Quantum Max Cut on a polyhedron of 6 triangles and 6 quadrilaterals

On 11 qubits, hᵢⱼ = (1 − SWAPᵢⱼ)/2 projects on a singlet. Bound the top eigenvalue λ of Σ hᵢⱼ over the 21 edges 1–2, 1–3, 1–4, 2–3, 2–4, 2–7, 3–4, 3–6, 4–5, 5–6, 5–7, 5–11, 6–7, 6–9, 7–8, 8–9, 8–10, 8–11, 9–10, 9–11, 10–11.

Bounds are rounded outwards (lower ones down, upper ones up). Percentages come from the printed bounds, and the share of λ that the matching achieves is rounded down.

Any state's score bounds λ from below. A maximum cut, {1,4,6,7,10,11} | {2,3,5,8,9}, misses 1–4, 2–3, 6–7, 8–9, 10–11, and scores 16/2 as a product state. Singlets on the matching 1–4, 2–7, 5–11, 6–9, 8–10 leave 1/4 on the other edges, and score 5 + 16/4 = 9.

From above, a star of d edges has Σh ≤ (d+1)/2, so the positive parts of 2⟨h⟩ − 1 form a fractional matching. Its dual, yᵢ + yⱼ ≥ 1 with y = 1/2 on every vertex, gives λ ≤ (21 + 5.5)/2 = 13.25.

Squares of Hermitian operators are nonnegative, and expand by h² = h and {hᵢⱼ, hᵢₖ} = (hᵢⱼ + hᵢₖ − hⱼₖ)/2. Images are under the 12 symmetries generated by (3 4)(5 6)(9 11), (2 3)(6 7)(8 9) and (1 10)(2 8)(3 9)(4 11).
  (5 − 3(h₁,₂ + h₁,₃ + h₁,₄))² = 25 − 12(h₁,₂ + h₁,₃ + h₁,₄) − 4.5(h₂,₃ + h₂,₄ + h₃,₄), weight 1, 2 images
  (6 − 4h₁,₂ − 3(h₂,₃ + h₂,₄) − 2h₂,₇)² = 36 − 16h₁,₂ − 13.5(h₂,₃ + h₂,₄) − 10h₂,₇ − 6(h₁,₃ + h₁,₄) − 4h₁,₇ − 4.5h₃,₄ − 3(h₃,₇ + h₄,₇), weight 2, 6 images
  (10 − 5(h₂,₇ + h₇,₈) − 3(h₅,₇ + h₆,₇))² = 100 − 47.5(h₂,₇ + h₇,₈) − 31.5(h₅,₇ + h₆,₇) − 7.5(h₂,₅ + h₂,₆ + h₅,₈ + h₆,₈) − 12.5h₂,₈ − 4.5h₅,₆, weight 1, 3 images
The weighted sum is ≥ 0, with constant 2×25 + 6×2×36 + 3×100 = 782. Dropping non-edges, each coefficient of −h should reach 68:
  1–2, 1–3, 1–4, 8–10, 9–10, 10–11: 12 + 2×16 + 2×2×6 = 68
  2–3, 2–4, 3–4, 8–9, 8–11, 9–11: 4.5 + 2×2×13.5 + 2×4.5 = 67.5, short by 0.5 each
  2–7, 3–6, 4–5, 5–11, 6–9, 7–8: 2×10 + 47.5 = 67.5, short by 0.5 each
  5–6, 5–7, 6–7: 4.5 + 2×31.5 = 67.5, short by 0.5 each
Since h ≤ 1, λ ≤ (782 + 7.5)/68 < 11.6103.

Diagonalization certifies 10.4730 ≤ λ ≤ 10.4731. Measured from the lower end, the stars are 27% off and these squares 11%. At level k of a hierarchy, a semidefinite program finds the best sum of squares of degree-k polynomials in Paulis or swaps:
  Pauli level 1 (10 moments): λ ≤ 13.7476, 31% off
  swap level 1 (116 moments): λ ≤ 10.8862, 3.9% off
  Pauli level 2 (116 moments, 0.1 s): λ ≤ 10.7161, 2.3% off
  swap level 1 plus products of two edges (541 moments, 1 s): λ ≤ 10.4806, 0.073% off

Uncertified ⟨h⟩ at swap level 1 (in brackets, one of several top eigenstates, symmetrized), for one edge of each symmetry class: 0.51 (0.43) on 1–2, 0.41 (0.45) on 2–3, 0.66 (0.65) on 2–7, 0.45 (0.42) on 5–6. The relaxation puts 17.828 on the 55 pairs within {1…11}, where a total spin ≥ 1/2 allows (11 − 1)(11 + 3)/8 = 17.5. That constraint alone gives 10.7665, closing 29% of the gap.

Total spin 11/2 scores 0. For each lower total spin S, the top eigenvalue, and its bound from swap level 1 with ⟨hS²⟩ = S(S+1)⟨h⟩ imposed:
  S = 9/2, irrep [10,1], dimension 11 − 1 = 10: x/2 ≈ 3.207, where x² − 10x + 23 = 0; bound 3.352
  S = 7/2, irrep [9,2], dimension 55 − 11 = 44: 5.906; bound 6.303
  S = 5/2, irrep [8,3], dimension 165 − 55 = 110: 8.205; bound 8.473
  S = 3/2, irrep [7,4], dimension 330 − 165 = 165: 9.587; bound 9.947
  S = 1/2, irrep [6,5], dimension 462 − 330 = 132: 10.473; bound 10.767
Only S = 1/2 has a bound reaching λ.

By the printed squares alone, the matching achieves 9/11.6103 ≥ 77.5% of λ.